Two electrons in a prolate quantum dot

Two electrons in a trap with frequencies 2.5, 2.5 and 1 have the relative Hamiltonian H = p² + ¼[6.25(x² + y²) + z²] + λ/r on ℝ³, in oscillator units, with λ = 2. E₁ ≤ E₂ ≤ … are its triplet levels that are odd in z, with angular momentum 0 about that axis.

Bounds, including ρ, are rounded outwards (lower ones down, upper ones up). Gaps come from the printed numbers.

At λ = 0, the levels (i + ½) + 2.5(j + 1), with i odd and j = 0, 2, …, begin with 4 at (1, 0), 6 at (3, 0), 8 at (5, 0), 9 at (1, 2) and 10 at (7, 0). The tangent 2/r ≥ 3/2.16 − r²/2.16³ takes 0.3969 off each squared trap frequency, leaving modes 0.7766 and 2.4193. So E₁ ≥ 4.973 from 1.3889 + 1.5 × 0.7766 + 1 × 2.4193 and E₂ ≥ 6.526 from 1.3889 + 3.5 × 0.7766 + 1 × 2.4193.

Trial functions are rᵏ Y(l, m = 0) exp(−0.4r²), with θ the angle from the z axis and |l| ≤ k ≤ D. H sends rᵏ to [l(l + 1) − k(k + 1)]rᵏ⁻² + λrᵏ⁻¹ + (1.6k + 2.4)rᵏ + (0.9225 − 1.3125 cos²θ)rᵏ⁺², and between l = 1, 3 and 5, cos²θ has diagonal 3/5, 23/45, 59/117 and couplings √(12/175) and √(400/6237).

Levels rise with λ, and if Eₙ₊₁ ≥ ρ, a state with mean η < ρ and variance σ² proves Eₙ ≥ η − σ²/(ρ − η). So start from E₅ ≥ 10, and raise λ while the Ritz value of E₄ (D = 28) stays under that.
λ | Ritz values just below η | η − σ²/(ρ − η) | from here on
1.9 | 5.10, 6.93, 8.81 | 9.9340 − (1.1×10⁻⁹)/(10 − 9.9340) | E₄ ≥ 9.933

At λ = 2, take ρ = 9.933. On the lowest three Ritz vectors, each negative eigenvalue μ of H − ρ against (H − ρ)² gives one of Lehmann's lower bounds ρ + 1/μ, from E₃ down. E₁'s gap is relative to its Coulomb shift 1.16.
D | functions | E₃ | E₂ | E₁ | σ² for E₁ | gap | time
4 | 6 | [6.59, 10.42] | [5.06, 7.69] | ≤ 5.261 | 0.57 | – | 9 ms
6 | 12 | [7.13, 9.52] | [5.17, 7.16] | [3.50, 5.18] | 0.13 | 145% | 10 ms
8 | 20 | [7.70, 9.08] | [6.73, 7.01] | [5.1535, 5.1597] | 0.020 | 0.53% | 10 ms
12 | 42 | [8.74, 8.87] | [6.9699, 6.9739] | [5.158042, 5.158095] | 0.00024 | 0.0046% | 20 ms
16 | 72 | [8.8511, 8.8550] | [6.973123, 6.973177] | [5.15808169, 5.15808210] | 1.9×10⁻⁶ | 3.5×10⁻⁵% | 40 ms
24 | 156 | [8.85475206, 8.85475278] | [6.973169965, 6.973169970] | [5.158082019, 5.158082020] | 6.0×10⁻¹¹ | 8.6×10⁻⁸% | 0.11 s
For E₁ alone, ρ = 6.526 would have served too. E₁'s trial state has weights 0.8180, 0.1622, 0.0180, 0.0016, 0.0001 in l = 1, 3, 5, 7, 9, and under 0.0001 in each other l.